Moment hierarchy for the spin-1/2 Heisenberg model on a 1/4-depleted body-centred cubic lattice, J = (1, −0.6, 1, 0.6)

Spins 1/2 sit on an infinite body-centred cubic lattice with 1/4 of its sites removed. Its 3D cell has six sites (A1 to A4, B1, B2), and A3(0,1,0) is A3 shifted by (0,1,0) cells. Each cell's 18 bonds form four symmetry classes:
class 1, J₁ = 1: A1–A3(0,1,0), A1–A3(1,1,0), A2–A4(0,0,1), A2–A4(1,0,1) (making chains)
class 2, J₂ = −0.6: A1–A2, A1–A2(1,0,0), A3–A4, A3–A4(1,0,0) (making chains)
class 3, J₃ = 1: B1–B2, B1–B2(1,0,0) (making chains)
class 4, J₄ = 0.6: A1–B2, A1–B2(1,0,0), A2–B1, A2–B1(−1,0,0), A3–B1, A3–B1(−1,0,0), A4–B2, A4–B2(−1,0,0) (making one-dimensional strands)
H = Σ J Sᵢ·Sⱼ counts each bond once, with ħ = 1. Bound the ground-state energy per site, e.

Bounds and proved ranges are rounded outwards (lower ends down, upper ends up). Gaps and percentages come from the printed numbers.

Let c₁, c₂, c₃, c₄ be the means of ⟨S·S⟩ over each class. Then e = (2/3)c₁ − 0.4 c₂ + (1/3)c₃ + 0.8 c₄. Adding angular momenta shows −c₂ ≥ −1/4 on a bond, 2c₁ + c₄ ≥ −5/4 on a three-arm star (A1, B2, A3(0,1,0), A3(1,1,0)), 2c₃ + c₄ ≥ −5/4 on a three-arm star (B1, A2, B2, B2(1,0,0)) and 2c₁ + 2c₄ ≥ −3/2 on a four-arm star (A1, B2, A3(0,1,0), B2(1,0,0), A3(1,1,0)). Multiplying by 0.4, 1/30, 1/6 and 0.3 and summing gives e ≥ −0.8000.

Any state bounds e from above. These repeat a unit along the given cell vectors, perhaps with commuting or disjoint gates on top, so that interval arithmetic can evaluate them on the infinite lattice.
optimized unit | repeated by | e ≤
twelve unentangled spins | (1,0,0) (0,1,1) (0,1,−1) | −0.4385
twelve spins with 36 commuting gates exp(−iθSᶻSᶻ), one a bond, in local axes | (1,0,0) (0,1,1) (0,1,−1) | −0.5410
two 12-site clusters | (2,0,0) (1,−1,−1) (0,1,−1) | −0.5155
two 12-site clusters joined by six 4-site gates | (2,0,0) (0,1,1) (0,1,−1) | −0.5465

The matrix ⟨P†Q⟩ over any list of operators is positive semidefinite in every state. A ground state averaged over symmetries keeps its energy, so entries can be equated under translations and 8 point operations, and many vanish or coincide by spin symmetries and time reversal. Optimizing over the remaining entries, or moments, is a semidefinite program, whose dual certificate is verified in interval arithmetic. Lists are centred on A1 and B1, with 1 included, and reach is the sum of an operator's sites' distances from the centre, in bonds. For example, with A1, A3(0,1,0), A2 as sites 0 to 2, the matrix's real part, summed over components, includes
P \ Q | S₀ | S₁ | S₂ | iS₀×S₁ | iS₀×S₂
S₀ | 3/4 | c₁ | c₂ | −c₁ | −c₂
S₁ | c₁ | 3/4 | ⟨S₁·S₂⟩ | c₁ | 0
S₂ | c₂ | ⟨S₁·S₂⟩ | 3/4 | 0 | c₂
iS₀×S₁ | −c₁ | c₁ | 0 | 3/8 − (1/2)c₁ | (1/2)⟨S₁·S₂⟩
iS₀×S₂ | −c₂ | 0 | c₂ | (1/2)⟨S₁·S₂⟩ | 3/8 − (1/2)c₂

rung | operators added (how many at each centre) | moments | e ≥ | relative gap to −0.5465 | uncertified c₁, c₂, c₃, c₄ | seconds
1 | Sᵢ to reach 1 (7+7) | 14 | −1.3158 | 141% | −0.75, 0.56, −0.45, −0.56 | <0.1
2 | Sᵢ to reach 2 (24+21) | 62 | −1.3158 | 141% | −0.75, 0.56, −0.45, −0.56 | <0.1
3 | Sᵢ·Sⱼ on bonds to reach 3 (36+36) | 228 | −0.8272 | 51% | −0.54, 0.00, −0.45, −0.40 | <0.1
4 | Sᵢ×Sⱼ on bonds to reach 1 (6+6) | 228 | −0.6547 | 20% | −0.42, 0.16, −0.33, −0.25 | <0.1
5 | rank-2 SᵢSⱼ on bonds to reach 1 (6+6) | 228 | −0.6547 | 20% | −0.42, 0.16, −0.33, −0.25 | <0.1
6 | products of spins two steps apart to reach 2 (96+87) | 1025 | −0.6369 | 17% | −0.42, 0.14, −0.35, −0.23 | 0.5
7 | three-spin products to reach 2 (60+60) | 1025 | −0.6315 | 16% | −0.42, 0.13, −0.35, −0.23 | 0.7
8 | Sᵢ to reach 3 (58+51); Sᵢ×Sⱼ on bonds to reach 3 (36+36); rank-2 SᵢSⱼ on bonds to reach 3 (36+36); three-spin products to reach 3 (180+180) | 3677 | −0.6067 | 11% | −0.40, 0.12, −0.34, −0.22 | 15
Rank 2 is the symmetric traceless part of the tensor product, and pairs two steps apart get all three products. Three-spin products live on connected triples, as Sᵢ(Sⱼ·Sₖ) and Sᵢ·(Sⱼ×Sₖ). The levels of a two-arm star require 2c₁ ≥ −1, but rungs 1, 2 and 3 have −1.50, −1.50 and −1.08. Rung 4 has −0.84.

Starting from rung 7's −0.6315, each group of operators is either dropped or extended by one shell, and the extensions' gains were used to choose rung 8:
operators | e ≥ if dropped | next reach (how many) | moments | e ≥ if extended
Sᵢ | −0.6325 | 3 (58+51) | 1997 | −0.6189
Sᵢ·Sⱼ on bonds | −0.6351 | 5 (108+90) | 2278 | −0.6240
Sᵢ×Sⱼ on bonds | −0.6317 | 3 (36+36) | 1842 | −0.6169
rank-2 SᵢSⱼ on bonds | −0.6315 | 3 (36+36) | 1842 | −0.6315
products of spins two steps apart | −0.6452 | not run | – | –
three-spin products | −0.6369 | 3 (180+180) | 1842 | −0.6134
Dropping products of spins two steps apart costs most, 0.0137 or 16% of that rung's gap. Of the extensions that were run, that of three-spin products gains most, 0.0181 or 21% of that rung's gap. Adding Sᵢ·Sⱼ on bonds gained 0.4886 at first, but only 0.0036 of that is lost by dropping them now.

Rung 8 raises the −0.8000 worked out above to −0.6067, with a separate certificate that isn't printed. So −0.6067 ≤ e ≤ −0.5465, which is 0.1080 to 0.1682 below the unentangled state's −0.4385. Diagonalizing 18 sites with periods (3,0,0) (0,1,0) (0,0,1) gives an uncertified −0.5866. Minimizing and maximizing a mean under rung 7 and e ≤ −0.5465 bounds it too.
symmetry-averaged mean | rung 8, uncertified | best trial state | proved range
c₁ | −0.405 | −0.382 | −0.479 to −0.254
c₂ | 0.119 | 0.106 | ≥ −0.193
c₃ | −0.338 | −0.308 | not run
c₄ | −0.221 | −0.184 | −0.372 to −0.016
S·S on A1–B1 (2 steps) | 0.049 | not run | −0.257 to 0.231
S·S on A1–A1(1,0,0) (2 steps) | 0.218 | not run | ≥ −0.046
S·S on A1–A3 (3 steps) | 0.078 | not run | ≥ −0.526
S·S on A1–A2(−1,0,0) (3 steps) | 0.114 | not run | not run
S·S on A1–A4(1,1,1) (4 steps) | 0.189 | not run | not run

At other values of J₃, rung 7 and a state with commuting gates, its repeating unit and angles chosen afresh for each row, give these bounds, beside the rung's uncertified means:
J₃ | e ≥ | e ≤ | relative gap | c₁ | c₂ | c₃ | c₄ | S·S on A1–B1
0.25 | −0.5821 | −0.5320 | 9.4% | −0.36 | 0.19 | 0.15 | −0.35 | −0.20
0.5 | −0.5842 | −0.5154 | 13% | −0.39 | 0.15 | −0.17 | −0.30 | −0.04
0.75 | −0.6044 | −0.5214 | 16% | −0.41 | 0.13 | −0.29 | −0.26 | 0.02
1.25 | −0.6624 | −0.5660 | 17% | −0.43 | 0.13 | −0.39 | −0.20 | 0.06
1.5 | −0.6956 | −0.5938 | 17% | −0.44 | 0.13 | −0.41 | −0.19 | 0.07
2 | −0.7660 | −0.6536 | 17% | −0.44 | 0.13 | −0.43 | −0.16 | 0.08